Limits on short-range order in an alloy on the quartz net

The infinite quartz net has sites (1,0,0), (0,1,1), (1,1,2), repeated with periods (2,0,0), (0,2,0) and (0,0,3), with metric R² = 2x² + 2xy + 2y² + z². A fraction θ of the sites hold solute atoms (n = 1), and the rest host atoms (n = 0). Each symmetry class of pairs has a mean P = ⟨nᵢnⱼ⟩ and a Warren–Cowley parameter α = (P − θ²)/(θ − θ²).

class | R² | example | pairs per site
1 | 3 | (1,0,0) to (0,1,1) | 2
2 | 6 | (1,0,0) to (1,1,2) | 2
3 | 7 | (−1,0,0) to (0,1,1) | 2
4 | 8 | (1,0,0) to (1,2,0), ends share 1 class-1 neighbour | 2

Bound α₄ from both sides, over all arrangements with (θ, α₁, α₂, α₃) = (1/6, −0.2, 0.2, 0.1), (1/5, −0.1, 0.05, 0.8) or (1/5, 0.7, 0.5, 0.7).

An inequality that holds in every state of a small cluster can be averaged over all the cluster's symmetry images. That makes it a linear constraint on the moments (θ, P₁, P₂, P₃, P₄) in any configuration, periodic or not. Below, a, b, c, … are the values on a cluster's sites, in order, and brackets give the classes of their pairs. Coexisting domains of periodic structures attain any weighted mean of their moments.

For (1/6, −0.2, 0.2, 0.1), P = (1 + 5α)/36.
Trivially P₁ ≥ 0, so α₁ ≥ −1/5. Let I be the pure host, with moments (0, 0, 0, 0, 0). Let II be solute atoms only where y ≡ 0 mod 2 (3-site cell, space group C222), with moments (1/3, 0, 0, 0, 1/3). The mixture (1/2) I + (1/2) II attains it.
On the pair a (1,0,0), b (0,1,1) [in class 1], L₁ = ⟨a(1−b)⟩ = θ − P₁ ≥ 0.
P₁ = θ − L₁ ≤ 1/6, so α₁ ≤ 1. Let III be the pure solute, with moments (1, 1, 1, 1, 1). The mixture (5/6) I + (1/6) III attains it.

Now fix α₁ = −0.2, so that P₁ = 0.
Trivially P₂ ≥ 0, so α₂ ≥ −1/5. Let IV be solute atoms only at (−1,0,0), (1,0,0), (3,0,0), (0,3,1), (3,3,2), with periods (0,0,3), (6,0,0), (0,6,0) (27-site cell, space group C222), with moments (5/27, 0, 0, 0, 0). The mixture (1/10) I + (9/10) IV attains it.
On (1,0,0), (1,1,2) [in class 2], L₂ = ⟨b(1−a)⟩ = θ − P₂ ≥ 0.
P₂ = θ − L₂ ≤ 1/6, so α₂ ≤ 1. Let V be solute atoms only where z ≡ 0 mod 2 (6-site cell, space group P6₄22), with moments (1/2, 0, 1/2, 0, 1/2). The mixture (2/3) I + (1/3) V attains it.

Now fix α₂ = 0.2, so that P₁ = 0 and P₂ = 1/18.
Trivially P₃ ≥ 0, so α₃ ≥ −1/5. The mixture (13/45) I + (3/5) IV + (1/9) V attains it.
On the triangle a (1,0,0), b (0,1,1), c (1,−1,2) [ab in class 1; ac in 2; bc in 3], the integer N = a+b−c has ⟨N⟩ = θ and ⟨N²⟩ = 3θ + 2P₁ − 2P₂ − 2P₃, so N(N−1) ≥ 0 gives L₃ = θ + P₁ − P₂ − P₃ ≥ 0.
P₃ = θ + P₁ − P₂ − L₃ ≤ 1/9, so α₃ ≤ 3/5. Let VI be solute atoms only where x − y ≡ 0 mod 3 (9-site cell, space group P6₂22), with moments (1/3, 0, 0, 1/3, 0). The mixture (5/9) I + (1/3) VI + (1/9) V attains it.

Now fix α₃ = 0.1, so that P₁ = 0, P₂ = 1/18 and P₃ = 1/24.
Trivially P₄ ≥ 0, so α₄ ≥ −1/5. Let VII be solute atoms only where 3x + 6y − 2z ≡ 3, 10, 17 mod 24 (12-site cell, space group C2), with moments (1/4, 0, 1/8, 1/12, 0). The mixture (4/15) I + (11/40) IV + (4/9) VII + (1/72) VI attains it.
On (1,0,0), (1,2,0), (0,1,1) [ac in 1; bc in 3; ab in 4], (a−b+c)(a−b+c−1) ≥ 0 gives L₄ = θ + P₁ − P₃ − P₄ ≥ 0.
P₄ = θ + P₁ − P₃ − L₄ ≤ 1/8, so α₄ ≤ 7/10. The mixture (5/9) I + (5/24) II + (1/8) VI + (1/9) V attains it. These bounds on α₄ span 75% of a lone pair's range, −1/5 to 1.

For (1/5, −0.1, 0.05, 0.8), P = (1 + 4α)/25, so P₁ = 3/125, P₂ = 6/125 and P₃ = 21/125.
On a (1,0,0), b (1,2,0), c (0,1,1), d (2,1,1), e (1,1,2) [ac, bd, ce, de in 1; ae, be in 2; ad, bc in 3; ab, cd in 4], N = c+d+e−a−b has ⟨N⟩ = θ and ⟨N²⟩ = 5θ − 4P₂ − 4P₃ + 4P₄, so N(N−1) ≥ 0 gives L₅ = θ − P₂ − P₃ + P₄ ≥ 0.
P₄ = P₂ + P₃ + L₅ − θ ≥ 2/125, so α₄ ≥ −3/20. Let VIII be solute atoms only at (3,3,−1), (1,0,0), (0,3,1), (1,1,2), (3,0,3), (0,1,4), with periods (4,0,0), (0,4,0), (0,0,6) (24-site cell, space group P6₁22), with moments (1/4, 0, 1/8, 1/8, 0). Let IX be solute atoms only at (1,0,0), (3,0,0), (0,1,1), (0,3,1), (3,1,2), (1,3,2), with periods (0,0,3), (4,0,0), (0,4,0) (12-site cell, space group P6₂22), with moments (1/2, 1/4, 1/4, 1/4, 0). The mixture (2/5) I + (24/125) VIII + (9/25) VI + (4/125) IX + (2/125) III attains it.
P₄ = θ + P₁ − P₃ − L₄ ≤ 7/125, so α₄ ≤ 1/10. Let X be solute atoms only where z ≡ 0, 1 mod 4 (12-site cell, space group P6₂22), with moments (1/2, 1/4, 0, 1/4, 1/2). The mixture (119/250) I + (54/125) VI + (7/125) V + (2/125) X + (1/50) III attains it. These bounds on α₄ span 20% of a lone pair's range, −1/4 to 1.

For (1/5, 0.7, 0.5, 0.7), P = (1 + 4α)/25, so P₁ = 19/125, P₂ = 3/25 and P₃ = 19/125.
On the sites of L₅, N = a+b−c−d+e has ⟨N⟩ = θ and ⟨N²⟩ = 5θ − 8P₁ + 4P₂ − 4P₃ + 4P₄, so N(N−1) ≥ 0 gives L₆ = θ − 2P₁ + P₂ − P₃ + P₄ ≥ 0.
P₄ = 2P₁ + P₃ + L₆ − θ − P₂ ≥ 17/125, so α₄ ≥ 3/5. Let XI be solute atoms only where 2x + y + 2z ≡ 0, 3 mod 4 (6-site cell, space group C2), with moments (1/2, 1/3, 1/6, 1/6, 1/6). Let XII be solute atoms only where 3y + z ≡ 0, 1, 2, 7, 8, 9 mod 12 (12-site cell, space group I222), with moments (1/2, 1/3, 1/6, 1/3, 1/3). The mixture (84/125) I + (6/125) VI + (12/125) XI + (12/125) XII + (11/125) III attains it.
P₄ = θ + P₁ − P₃ − L₄ ≤ 1/5, so α₄ ≤ 1. The mixture (89/125) I + (2/125) V + (4/25) X + (14/125) III attains it. These bounds on α₄ span 32% of a lone pair's range, −1/4 to 1. They rule out α₄ = 0.

The searches whose results were kept took 0.1 s, with candidate clusters and inequalities already listed.